Three electrons in a row of four wells, in one dimension

Three electrons (ħ = m = 1) move in the continuum on the whole line, in the potential v(x) = −5.5 exp(−(x + 3.75)²/0.5625) − 5.5 exp(−(x + 1.25)²/0.5625) − 5.5 exp(−(x − 0.75)²/0.5625) − 5 exp(−(x − 3.75)²/0.5625). They have the softened Coulomb repulsion w(r) = 0.5/√(r² + 1). E is the lowest doublet, and E′ the lowest quartet.

Bounds, including those on v, orbital energies and Onsager's cost, are rounded outwards (lower ones down, upper ones up). Gaps and the percentage recovered come from the printed numbers.

Cutting the line at ±7 with Neumann conditions can only lower E, and v ≥ −0.001 outside. With one, two or three electrons out there, their repulsion dropped and the rest bounded as below, the energy is at least −7.349 − 0.001 = −7.350, −3.827 − 2 × 0.001 = −3.829 or −3 × 0.001 = −0.003. So a lower bound for |x| < 7 holds on the whole line, up to −7.350.

Inside the cuts, orbitals 1 to 4 have energies of at least −3.827, −3.635, −3.524, −3.227. Dropping w gives E ≥ −2 × 3.827 − 3.635 = −11.289.

Onsager: w is positive definite, so the three electrons with countercharges 0.9, 0.9, 1 and 0.1 at −3.75, −1.25, 0.75 and 3.75 have energy ≥ 0, self-terms included. In place of their repulsion, v gains 0.9w(|x + 3.75|) + 0.9w(|x + 1.25|) + w(|x − 0.75|) + 0.1w(|x − 3.75|), at a cost of ½(3 + 0.9² + 0.9² + 1² + 0.1²)w(0) + 0.9w(2) + 0.81w(2.5) + 0.1w(3) + 0.9w(4.5) + 0.09w(5) + 0.09w(7.5) ≤ 1.888. The new levels inside the cuts give E ≥ −2 × 3.018 − 2.922 − 1.888 = −10.846, recovering 70% of w's effect (about 0.632).

A preliminary trial state gives E ≤ −10.65. Bazley's inequality w ≥ P[P(w + c)⁻¹P]⁻¹P − c holds for any projection P and shift c > 0. If P keeps the orbital products with energy under the cutoff −10.65 + 3c, all others stay at or above −10.65, and a finite matrix gives the bound. Projected singly, the pairs in the orbitals (1,1,2), even or odd under exchange, would trade means for harmonic means:
pair | number | ⟨w⟩ | 1/⟨1/(w + 0.5)⟩ − 0.5
(1,1) even | 1 | 0.343 | 0.326
(1,2) odd | 1.5 | 0.171 − 0.016 ≈ 0.155 | 0.151
(1,2) even | 0.5 | 0.171 + 0.016 ≈ 0.187 | 0.175
First order is about −11.289 + 0.343 + 1.5 × 0.155 + 0.5 × 0.187 ≈ −10.620. The cutoff −9.15 keeps 20 doublets and gives −10.661. The best trial state's main configurations in the first eight orbitals have these uncertified weights.
orbitals | energy | in that matrix's lowest state | in the best trial state
(1,1,2) | −2 × 3.827 − 3.635 = −11.289 | 0.9265 | 0.9262
(1,1,3) | −2 × 3.827 − 3.524 = −11.178 | 0.0303 | 0.0302
(2,3,3) | −3.635 − 2 × 3.524 = −10.683 | 0.0214 | 0.0209
(1,2,3) | −3.827 − 3.635 − 3.524 = −10.986 | 0.0146 | 0.0153
(1,2,2) | −3.827 − 2 × 3.635 = −11.097 | 0.0035 | 0.0034
(2,2,3) | −2 × 3.635 − 3.524 = −10.794 | 0.0024 | 0.0023
(1,3,3) | −3.827 − 2 × 3.524 = −10.875 | 0.0011 | 0.0012
all others | – | 0.0002 | 0.0005

Rayleigh–Ritz with walls at ±7 gives upper bounds, and gaps are relative to w's effect, 0.632.
c | cutoff | Neumann states | lower | upper | gap | time
0.5 | −9.15 | 20 | −10.6604 | −10.6556 | 0.76% | 30 ms
1 | −7.65 | 56 | −10.65741 | −10.65655 | 0.14% | 40 ms
2 | −4.65 | 213 | −10.65686 | −10.65673 | 0.021% | 60 ms
3 | −1.65 | 552 | −10.656785 | −10.656756 | 0.0046% | 0.18 s
So −10.656785 ≤ E ≤ −10.656756. The trial state has ⟨Σw⟩ ≈ 0.608 and largest natural occupations 1.947, 1.000, 0.052, under 0.001, with 1.00, 0.88, 1.12 and under 0.01 electrons nearest to x = −3.75, −1.25, 0.75 and 3.75.

The same method encloses the other state.
state | bound without w (inside the cuts) | main orbitals and weight | lower | upper | minus E
lowest quartet | −10.986 | (1,2,3), over 99% | −10.4451900 | −10.4451802 | [0.2115660, 0.2116048]

Other repulsions give:
w | E | E′ − E
0.05/√(r² + 1) | [−11.22232, −11.22230] | [0.29173, 0.29177]
0.125/√(r² + 1) | [−11.12470, −11.12468] | [0.27524, 0.27527]
0.25/√(r² + 1) | [−10.96560, −10.96557] | [0.25114, 0.25119]
0.75/√(r² + 1) | [−10.35703, −10.35697] | [0.17639, 0.17647]